Ground-state energy of a 2:1:1 mixture of vortices with Z = 1, 6 and 12 in 2 dimensions

Classical vortices of the species P, Q and R, with charges Z = 1, 6 and 12, fill a plane in the proportions 2:1:1. The pair energy is −Z_i Z_j ln r. A rigid background of charge density −1 neutralizes them, so a formula unit takes the area 20. Bound E₀, the infimum of the energy per formula unit P₂QR over all periodic arrangements, with any cell.

Bounds are rounded outwards (lower ones down, upper ones up). Gaps and other differences come from the printed bounds.

Spread each charge over a disc of radius a. That can only lower the repulsions, and the smeared system's field energy is nonnegative. Undoing the self-energy and the change in the background's attraction leaves (Z²/2)(ln a − 1/4) − πZa²/4 per particle (Onsager, Lieb and Narnhofer). With one radius for all, the best area is ΣZ²/ΣZ = 182/20, so a = 1.702 and E₀ ≥ −19.86 (bounds use the unrounded a). It's better to let each cover just the background that it neutralizes, which gives Z²(½ ln a − 3/8):
species | a | bound per particle | number
P | 0.56419 | −0.66119 | 2
Q | 1.3820 | −7.67674 | 1
R | 1.9544 | −5.75364 | 1
The sum is E₀ ≥ −14.753.

Neutral crystals can coexist as thick slabs, and their energies add. The table gives Ewald energies per particle. It has the pure crystals and the best compounds tried (overall or for this composition), whose free parameters are tuned within a range.
formula | structure type | if unmixed | change | value, at most
P | triangular | – | – | −0.660558
Q | triangular | – | – | −7.654278
R | triangular | – | – | −5.663815
PQ | checkerboard | −4.157418 | −0.0049 | −4.162315
PQ₂ | snub square | −5.323038 | −0.0032 | −5.326230
PQ₂ | double rows (b/a = 3.73) | −5.323038 | −0.0030 | −5.326028
P₆R | triangles in triangles | −1.375309 | −0.0018 | −1.377118
The lowest combination with the right composition is (5/6) R + PQ + (1/6) P₆R, with E ≤ −14.6511. Here PQ is p4mm with a = 2.646, P at (0, 0), Q at (1/2, 1/2). Here P₆R is p6mm with a = 4.559, R at (0, 0), P at (0.416, 0.832). This state is 0.1019 above the better smearing bound. Overlaps account (from unrounded values) for 0.4% (P–Q), 2.0% (P–R), 1.3% (Q–Q) and 9.3% (R–R), and field energy for the rest.

More generally, replace each pair energy by a smooth h_ij(r) that is no larger. If the matrix of Fourier transforms ĥ_ij(k) is positive semidefinite, the sum of h over all pairs and self-pairs is a sum of squares over k, so keeping k = 0 alone gives E₀ ≥ [Σ n_i n_j ∫(h_ij − v_ij)/20 − Σ n_i h_ii(0)]/2, where n = 2, 1, 1 and v_ij is the true pair energy. A semidefinite program takes h_ij as a Gaussian-smoothed pair energy plus a polynomial in r² times a Gaussian, and interval arithmetic verifies it. Its dual is the relaxed optimum, a set of neighbour shells (uncertified, and counted only above 0.02 neighbours) that no crystal need have. The uniform discs aren't among these functions, which is why a low degree can do worse. The table has the nearest shell of the pairs with R. Gaps are relative to ΣZ² = 182, the coupling of a formula unit.
method | R around P | R around Q | R around R | lower bound | gap | seconds (per Gaussian width)
one radius | – | – | – | −19.86 | 2.9% | –
own radii | – | – | – | −14.753 | 0.056% | –
degree 3 | – | – | – | −15.533 | 0.48% | 1.7
degree 7 | 1.71 at 2.44 | 0.9 at 3.25 | 4.74 at 3.80 | −14.766 | 0.063% | 2.8
degree 15 | 2.04 at 2.42 | 1.14 at 3.23 | 4.11 at 3.80 | −14.7243 | 0.040% | 6.2
degree 25 | 1.97 at 2.42 | 2.05 at 3.23 | 3.37 at 3.80 | −14.7232 | 0.040% | 10
So −14.7232 ≤ E₀ ≤ −14.6511. For comparison, R has 6 R around R at 3.72; PQ has 4 P around P at 2.65, 4 Q around P at 1.87 and 4 Q around Q at 2.65; P₆R has 2 P around P at 1.13, 2 R around P at 2.37 and 6 R around R at 4.56.

Do the species mix? For one species with Z = 1 at density 1, the same method proves an energy ε of at least −0.6605588 per particle. By scaling, a fully separated state, whatever its crystals, has E ≥ Σ n Z²(ε + ¼ ln Z) ≥ −14.6393, and the pure crystals above give E ≤ −14.6392. The combination above is lower, so mixing saves between 0.0118 and 0.084 per formula unit.